A particle in a polyomino of 15 squares

A B · · · ·
C D E · · ·
F G H I J K
L M N · O ·

A to O are unit squares. Bound the lowest eigenvalue λ of the continuum −∇² in the lettered region, with ψ = 0 on its walls. Then bound the probabilities of some well-occupied squares.

Bounds, including those on probabilities, are rounded outwards (lower ones down, upper ones up). Gaps and the probabilities' ranges come from the printed bounds.

Enlarging the region lowers λ, so the enclosing 6×4 box gives λ ≥ π²(1/36 + 1/16) ≥ 0.8910. Rounding it into a disc of the same area 15 also lowers it (Faber–Krahn), so λ ≥ 2.4048²π/15 ≥ 1.211. Along a wall-to-wall chord of length ℓ, the kinetic energy is at least π²/ℓ² per unit probability. Summed over the axis-parallel chords through a point, 1/ℓ² is 1/36 + 1/16 = 13/144 in F and G; 1/36 + 1/9 = 5/36 in H; 1/16 + 1/9 = 25/144 in C, D, L and M; 1/9 + 1/9 = 2/9 in E and N; 1/36 + 1/4 = 5/18 in J; 1/16 + 1/4 = 5/16 in A and B; and no less in I, K and O. So λ ≥ 13π²/144 ≥ 0.8910.

The inscribed 3×3 rectangle CDEFGHLMN gives λ ≤ 2π²/9 ≤ 2.194. A better trial state mixes the normalized ground states of two rectangles, each extended by zero: u₁ on CDEFGHLMN (3×3, level 2.194) and u₂ on ABCDFGLM (2×4, level 3.085). Where they overlap, (∫uᵢuⱼ, ∫∇uᵢ·∇uⱼ) is (0.722, 1.24) for u₁u₂. These are rounded to the safe side, and ψ = 10u₁ + 3u₂ has ∫ψ² ≥ 152.32 and ∫|∇ψ|² ≤ 321.565, so λ ≤ 2.112.

Hersch's method gives each shared edge its own number p, and adds p∫ψ² over that edge to the energy on one side and −p∫ψ² on the other, which changes nothing in total. Each square then separates into intervals with these Robin coefficients at their ends (∞ at walls), and λ is at least the lowest square's level. The table gives each interval's two coefficients and its ground state, with rounded constants and coordinates measured within the square, and adds up the exact levels, each rounded down.

square | x ends: ground state | y ends: ground state | level ≥
A | (∞, −0.48): sin(1.19x) | (−0.86, ∞): sin(0.639(1−y)) | 1.407 + 0.408 = 1.815
B | (0.48, ∞): sin(1.83(1−x)) | (−1.46, ∞): sinh(1.23(1−y)) | 3.340 − 1.514 = 1.826
C | (∞, −0.51): sin(1.15x) | (−0.14, 0.86): cos(0.693y + 0.20) | 1.333 + 0.480 = 1.813
D | (0.51, 0.83): cos(1.09x − 0.44) | (−0.23, 1.46): sin(0.791(1−y) + 0.50) | 1.186 + 0.626 = 1.812
E | (−0.83, ∞): sin(0.702(1−x)) | (−0.51, ∞): sin(1.15(1−y)) | 0.492 + 1.333 = 1.825
F | (∞, −0.61): sin(1.04x) | (0.71, 0.14): cos(0.855y − 0.69) | 1.082 + 0.731 = 1.813
G | (0.61, 0.47): cos(0.993x − 0.55) | (0.7, 0.23): cos(0.906y − 0.66) | 0.985 + 0.821 = 1.806
H | (−0.47, 2.83): sin(0.753(1−x) + 0.26) | (0.92, 0.51): cos(1.12y − 0.69) | 0.566 + 1.248 = 1.814
I | (−2.83, 2.04): cosh(2.83(1−x) + 0.91) | (∞, ∞): sin(πy) | −8.027 + 9.869 = 1.842
J | (−2.04, 2.85): sinh(2.03(1−x) + 0.89) | (2.85, ∞): sin(2.43(1−y)) | −4.114 + 5.927 = 1.813
K | (−2.85, ∞): sinh(2.83(1−x)) | (∞, ∞): sin(πy) | −8.011 + 9.869 = 1.858
L | (∞, −0.64): sin(1.00x) | (∞, −0.71): sin(0.906y) | 1.005 + 0.821 = 1.826
M | (0.64, 0.41): cos(0.977x − 0.58) | (∞, −0.7): sin(0.921y) | 0.954 + 0.847 = 1.801
N | (−0.41, ∞): sin(1.26(1−x)) | (∞, −0.92): sin(0.486y) | 1.575 + 0.236 = 1.811
O | (∞, ∞): sin(πx) | (∞, −2.85): sinh(2.83y) | 9.869 − 8.011 = 1.858

Hence λ ≥ 1.801, set by M. Subdividing tightens this. Each row below uses the optimal p on its grid for the lower bound, and Rayleigh–Ritz with piecewise biquadratic functions for the upper one. Graded parts grow as 1:3:5:… from both ends.

parts per side | numbers p | functions | lower | upper | gap/upper | time
1 | 19 | 39 | 1.812 | 1.903 | 4.8% | 10 ms
2 equal | 98 | 197 | 1.842 | 1.893 | 2.7% | 30 ms
4 equal | 436 | 873 | 1.864 | 1.889 | 1.3% | 60 ms
8 equal | 1832 | 3665 | 1.876 | 1.887 | 0.58% | 0.2 s
8 graded | 1832 | 3665 | 1.8805 | 1.8858 | 0.28% | 0.2 s
16 graded | 7504 | 15009 | 1.8840 | 1.8857 | 0.090% | 0.9 s

The certificate's 1.801 closes 87% of the gap between Faber–Krahn's 1.211 and the upper bound 1.8857.

Add a potential ±v where the ground state has probability P. As a trial state it gives λ(±v) ≤ λ ± vP, so with λ ≤ 1.8857, Hersch's lower bounds on λ(+v) and λ(−v) confine P.

place | v | λ(+v) ≥ | λ(−v) ≥ | proved range of P | best trial state
G | 0.2 | 1.9439 | 1.8205 | 29.1% to 32.6% | 30.9%
D | 0.2 | 1.9193 | 1.8449 | 16.8% to 20.4% | 18.6%
H | 0.5 | 1.9389 | 1.8187 | 10.6% to 13.4% | 11.9%
F | 0.5 | 1.9299 | 1.8306 | 8.8% to 11.1% | 9.9%